Weighted cluster bounds for the mass-imbalanced Hubbard model on the kagome lattice at n = 1

Spin-½ electrons move on an infinite two-dimensional lattice with sites A, B and C in each cell. Each cell's bonds, with the far end's cell offset in brackets, are A–B, A–C, B–C, B–A(1,0), C–A(0,1), B–C(1,−1). Each site has four bonds.

  H = Σ_bonds [−t↑ T↑_ij − t↓ T↓_ij] + Σ_sites U d_i,

with T↑_ij = c†_i↑ c_j↑ + h.c., T↓_ij = c†_i↓ c_j↓ + h.c., n_i = n_i↑ + n_i↓ and d_i = n_i↑ n_i↓. Here t↑ = 1, t↓ = 0.8 and U = 1. There is n = 1 electron per site, with any magnetization, and e is the ground-state energy per site. How well do clusters of 2 to 8 sites bound e from below?

Bounds are rounded outwards (lower ones down, upper ones up), and levels are rounded down unless marked “about”. Unless stated otherwise, gaps and percentages come from the printed numbers.

Single bonds. Sharing each site's terms equally among its bonds writes H as a sum of two-site operators h.
  6 per cell: h = −T↑_12 − 0.8 T↓_12 + 0.25(d_1 + d_2). With N = 0 to 4 electrons the lowest levels are 0, −1, −1.6794, −0.75 and 0.5.
A bond holds N = 2 on average, and that level lies on the levels' lower convex hull, so e ≥ 2 × [−1.6794] = −3.3588.

Upper bounds come from trial states. Uncorrelated sites, filled at random so as to minimize just the on-site terms, have energy 0. A Hartree–Fock state with no appreciable local spins and about equal densities on all sites gives e ≤ −1.3062. Separate strips holding 8/9 of the bonds, in matrix-product states of bond dimension 50, give e ≤ −1.1609. A gap is the distance from a lower bound to −1.3062, relative to the energy 1.3062 gained over the uncorrelated sites.

Anderson's clusters. Averaging a ground state over the lattice's symmetries keeps its energy and gives equivalent terms equal means. All sites are equivalent. So if a cluster operator h has the same total coefficient, for each type of term, as one cell of H − μ Σ n_i, then 3e − 3μ = ⟨h⟩, which is at least the lowest level λ of h over all sectors of particle number and Sᶻ. Each bound has its own best μ, and a cluster's means refer to a mixture of the lowest states of h with the right density. The table gives the lower bound on e when each total is shared equally, and when the shares are optimized. Sites are named by position, so B10 is site B of cell (1,0).
row | sites | shape | bonds | largest sector | equal weights | optimized | gap | seconds
(a) | A00 B00 C00 | triangle | 3 | 9 | −1.6545 | −1.6545 | 27% | <0.1
(b) | A00 B00 C00 A01 | triangle, one dangling site | 4 | 36 | −1.9754 | −1.6049 | 23% | 0.3
(c) | A01 B01 C01 C10 A11 | two triangles | 6 | 100 | −1.6386 | −1.5665 | 20% | 0.4
(d) | A01 B01 C01 A02 C10 A11 | two triangles, one dangling site | 7 | 400 | −1.8016 | −1.5656 | 20% | 2
(e) | A01 B01 C01 A10 B10 C10 A11 | three triangles | 9 | 1225 | −1.6176 | −1.5302 | 17% | 4
(f) | A01 B01 C01 A02 B02 C10 A11 C11 | two triangles, 6-ring | 10 | 4900 | −1.7548 | −1.5646 | 20% | 27
(g) | A01 B01 C01 A02 C10 A11 B11 C11 | three triangles, one dangling site | 10 | 4900 | −1.7326 | −1.5300 | 17% | 27
With equal weights (b), (d), (f) and (g) each lose to some smaller cluster. Optimized, (b) with 4 sites beats every equal-weight row.

Number the sites as listed, from 1. Row (b) has bonds 12 13 23 34. Its optimized weights, at μ = 1.94, round to
  h = −1.59 T↓_12 − 3.16(T↓_13 + T↓_23)/2 − 0.05 T↓_34 − 1.58 T↑_12 − 4.01(T↑_13 + T↑_23)/2 − 0.41 T↑_34 + 1.42(d_1 + d_2)/2 + 1.71 d_3 − 0.13 d_4 − 3.68(n_1 + n_2)/2 − 2.26 n_3 + 0.12 n_4.
With 0, 1, 2, … electrons the lowest levels are about 0.00, −5.75, −10.55, −10.629, −10.637, −10.632, −10.57, −10.12, −8.64. The proved minimum gives e ≥ [−10.6368 + 1.94 × 3]/3 = −1.6056. A separate certificate, not shown, has less rounded coefficients, and its own minimum over all particle numbers gives −1.6049.

Row (c) has bonds 12 13 23 24 25 45. Its optimized weights, at μ = 0.78, round to
  h = −4.49(T↓_12 + T↓_23 + T↓_24 + T↓_25)/4 − 0.31(T↓_13 + T↓_45)/2 − 5.69(T↑_12 + T↑_23 + T↑_24 + T↑_25)/4 − 0.31(T↑_13 + T↑_45)/2 + 0.62(d_1 + d_3 + d_4 + d_5)/4 + 2.38 d_2 − 0.86(n_1 + n_3 + n_4 + n_5)/4 − 1.48 n_2.
The levels are about 0.00, −3.82, −6.37, −6.72, −7.039, −7.039, −7.039, −6.96, −6.89, −4.92, −1.68. The proved minimum gives e ≥ [−7.0394 + 0.78 × 3]/3 ≥ −1.5665.

Row (e) has bonds 12 13 23 26 27 45 46 56 67. In its certificate, at μ = 1.13, h is the sum over rows of the coefficient times the average of the operators.
operators | equal share | mean at equal shares (uncertified) | optimized coefficient, rounded
T↑_ij, total −6:
  T↑_12, T↑_23, T↑_46, T↑_56 | 4/9 | 0.47 | −3.49
  T↑_13, T↑_45 | 2/9 | 0.80 | −0.71
  T↑_26 | 1/9 | 0.38 | −1.09
  T↑_27, T↑_67 | 2/9 | 0.59 | −0.71
T↓_ij, total −4.8:
  T↓_12, T↓_23, T↓_46, T↓_56 | 4/9 | 0.45 | −2.94
  T↓_13, T↓_45 | 2/9 | 0.32 | −0.71
  T↓_26 | 1/9 | 0.40 | −0.76
  T↓_27, T↓_67 | 2/9 | 0.60 | −0.39
d_i, total 3:
  d_1, d_3, d_4, d_5 | 4/7 | 0.25 | 0.54
  d_2, d_6 | 2/7 | 0.16 | 2.31
  d_7 | 1/7 | 0.26 | 0.15
n_i, total −3.39:
  n_1, n_3, n_4, n_5 | 4/7 | 1.07 | −1.64
  n_2, n_6 | 2/7 | 0.83 | −1.82
  n_7 | 1/7 | 1.07 | 0.07
The levels are about 0.00, −2.83, −4.96, −6.46, −7.82, −7.953, −7.977, −7.987, −7.984, −7.92, −7.86, −7.50, −6.91, −5.71, −3.78. The proved minimum gives e ≥ [−7.9870 + 1.13 × 3]/3 ≥ −1.5324. A separate certificate with less rounded coefficients gives −1.5302. Equal weights let ⟨T↑_13⟩ exceed ⟨T↑_26⟩ by 0.42, and the optimum brings both to about 0.49.

Reweighting (e) gains 0.0874, or 28% of its gap at equal weights. By the unrounded bounds of separate runs, reweighting only T↑_ij gives 50% of that gain, only n_i gives 34%, only T↓_ij gives 21% and only d_i gives 17%. Reweighting all but T↑_ij gives 47%, all but n_i gives 84%, all but T↓_ij gives 79% and all but d_i gives 90%.

The gap 0.2240 of (e) splits among the terms of H by the difference of their uncertified means:
term | coefficient per site | mean in the bound | in the best trial state | part of the gap
T↑_ij | −2 | 0.488 | 0.434 | 0.108
T↓_ij | −1.6 | 0.484 | 0.430 | 0.086
d_i | 1 | 0.220 | 0.250 | 0.030

Result: −1.5300 ≤ e ≤ −1.3062, a gap of 17%. The lower bound comes from row (g), by a separate certificate that is not shown.